First hole band in a continuum model of alternately twisted trilayer MoSe₂ at 4.5°, with a 5 meV bias

Take a moiré period of 4.2 nm and a mass of 0.6 mₑ, rounded so that a wave p = (h, j), in reciprocal vectors 60° apart, costs 189|p|² = 189(h² + hj + j²) meV. Summing over g = (1, 0), (−1, 1), (0, −1), and with illustrative couplings, one valley's holes see −16 Σ cos(g·r + 50°) + 2.5 in layer 1, −32 Σ cos(g·r − 50°) in layer 2 and −16 Σ cos(g·r + 50°) − 2.5 in layer 3. Tunnelling out of layer 2 multiplies by −6 Σ exp(iq·r), over q = (−1/3, −1/3), (2/3, −1/3), (−1/3, 2/3). Bloch vector k has p = k + G + K in layers 1 and 3 and k + G − K in layer 2, with K = (1/3, 1/3). G is any reciprocal vector. With bands E₁(k) ≤ E₂(k) ≤ …, bound the first one's width W and the gap Δ = min E₂ − max E₁, and test whether the band is topological.

Bounds not marked as approximate are rounded outwards (lower ones down, upper ones up), scaled squared distances up and margins down. Percentages and bounds on W and Δ come from the printed numbers.

The potential is at least −61.8 and the tunnelling at most 25.5 in norm, so H ≥ 189|p|² − 87.3. Using that on the waves beyond a cutoff, in the Schur complement, gives a lower matrix to set against Ritz's. At Γ and ±K, combine each wave with its turns by 120°, which takes (1, 0) to (−1, 1), and by 240°, weighted by 1, ωᵐ and ω²ᵐ, with ω = exp(2πi/3). H conserves this rotation index m, and the waves with |p|² ≤ 1/3 give these small matrices:

k | m | layer: diagonal entry | size of coupling | lowest level ≤ | with more waves
Γ | 0 | 1: 63 + 2.5 − 16 cos 50° ≈ 55.22; 2: 63 − 32 cos 50° ≈ 42.43; 3: 63 − 2.5 − 16 cos 50° ≈ 50.22 | 12, 12 | 29.8 | [25.9, 26.0]
Γ | 1 | 1: 63 + 2.5 − 16 cos 170° ≈ 81.26; 2: 63 − 32 cos 170° ≈ 94.51; 3: 63 − 2.5 − 16 cos 170° ≈ 76.26 | 6, 6 | 74.0 | [69.5, 69.6]
Γ | 2 | 1: 63 + 2.5 − 16 cos 290° ≈ 60.03; 2: 63 − 32 cos 290° ≈ 52.06; 3: 63 − 2.5 − 16 cos 290° ≈ 55.03 | 6, 6 | 45.7 | [44.6, 44.7]
K | 0 | 1: 63 + 2.5 − 16 cos 50° ≈ 55.22; 2: 0; 3: 63 − 2.5 − 16 cos 50° ≈ 50.22 | 6√3, 6√3 | −3.8 | [−11.2, −11.1]
K | 1 | 1: 63 + 2.5 − 16 cos 290° ≈ 60.03; 3: 63 − 2.5 − 16 cos 290° ≈ 55.03 | 0 | 55.1 | [53.9, 54.0]
K | 2 | 1: 63 + 2.5 − 16 cos 170° ≈ 81.26; 3: 63 − 2.5 − 16 cos 170° ≈ 76.26 | 0 | 76.3 | [73.5, 73.6]
−K | 0 | 1: 2.5; 2: 63 − 32 cos 50° ≈ 42.43; 3: −2.5 | 6√3, 6√3 | −5.6 | [−8.1, −8.0]
−K | 1 | 2: 63 − 32 cos 290° ≈ 52.06 | – | 52.1 | [49.2, 49.3]
−K | 2 | 2: 63 − 32 cos 170° ≈ 94.51 | – | 94.6 | [85.6, 85.7]

In the whole zone |k| ≤ 1/√3, and one lower matrix serves for all levels below 52 if the omitted waves lie higher:

waves | omitted waves at least | upper − lower for E₁ and E₂ at the corners
36 | 189(√(13/3) − 1/√3)² − 87.3 ≈ 340 | up to about 0.15
63 | 189(√(19/3) − 1/√3)² − 87.3 ≈ 623 | up to about 0.0041

The rotations and a mirror with complex conjugation leave 1/6 of the zone, a triangle with corners Γ = (0, 0), K′ = (2/3, −1/3) and K = (1/3, 1/3) (K′ is equivalent to −K). Cut it into cells, and let μ ≤ E₁ be the lower matrix's least eigenvalue. For any point c, μ − 189|k − c|² is concave in k, so its least value at the corners bounds the whole cell. With rounded entries, four triangles give E₁ ≥ −16.9:

corners | μ there | c | 189 × squared distance to c | least difference
Γ, (1/3, −1/6), (1/6, 1/6) | 25.9, 4.4, 1.7 | (0.24, 0.03) | 12.5, 5.5, 2.7 | −1.1
(1/6, 1/6), (1/3, −1/6), K | 1.7, 4.4, −11.2 | (0.33, 0.17) | 5.2, 21.3, 5.2 | −16.9
(1/3, −1/6), (1/2, 0), K | 4.4, −2.3, −11.2 | (0.33, 0.17) | 21.3, 5.5, 5.2 | −16.9
(1/3, −1/6), K′, (1/2, 0) | 4.4, −8.1, −2.3 | (0.61, −0.23) | 12.0, 1.6, 7.6 | −9.9

From above, freeze each cell's lowest state at its centre. Its energy is convex in k, so the corners prove E₁ ≤ 33.1:

corners | frozen state's energy there
Γ, (1/6, −1/12), (1/6, 1/6) | 33.1, 22.5, 8.5
(1/6, −1/12), (1/3, −1/6), (1/6, 1/6) | 19.8, 10.8, 13.4
(1/6, 1/6), (1/3, −1/6), K | 2.5, 26.4, −6.9
(1/3, −1/6), K′, K | 9.2, 5.6, 24.4

E₂ is bounded from below like E₁, after adding to the lower matrix a large multiple of the projector on the centre's lowest state, which has rank one. Conversely, E₁ ≤ −11.118 at K, E₁ ≥ 25.994 at Γ and E₂ ≤ −0.981 at K′, so Δ ≤ −26.975 and W ≥ 37.112. The slack is the distance to that, as a share of it. Now bisect the worst cell repeatedly, each half keeping its parent's bound if that is better. Here the corner values and distances aren't rounded.

triangles, at most | min E₁ ≥ | max E₁ ≤ | min E₂ ≥ | W ≤ | slack | time
4 | −16.5 | 33.1 | −1.4 | 49.6 | 34% | 0.1 s
16 | −11.126 | 26.001 | −0.982 | 37.127 | 0.040% | 0.5 s

So 37.112 ≤ W ≤ 37.127 and −26.983 ≤ Δ ≤ −26.975 meV. The bands overlap in energy, so these bounds don't show that band 1 is separate, or decide its Chern number.

As the phase varies from its 50°, these are the lowest state's m and the least margin by which it lies below the next:

phase | Γ | K | −K
10° | 0, by 31 | 0, by 58 | 0, by 8.6
40° | 0, by 27 | 0, by 60 | 0, by 7.4
70° | 0, by 0.18 | 0, by 59 | 0, by 6.2
100° | 2, by 19 | 0, by 54 | 0, by 5.6
130° | 2, by 20 | 0, by 53 | 0, by 5.4
160° | 2, by 16 | 0, by 56 | 0, by 5.3

So bands 1 and 2 touch at Γ between 70 and 100°.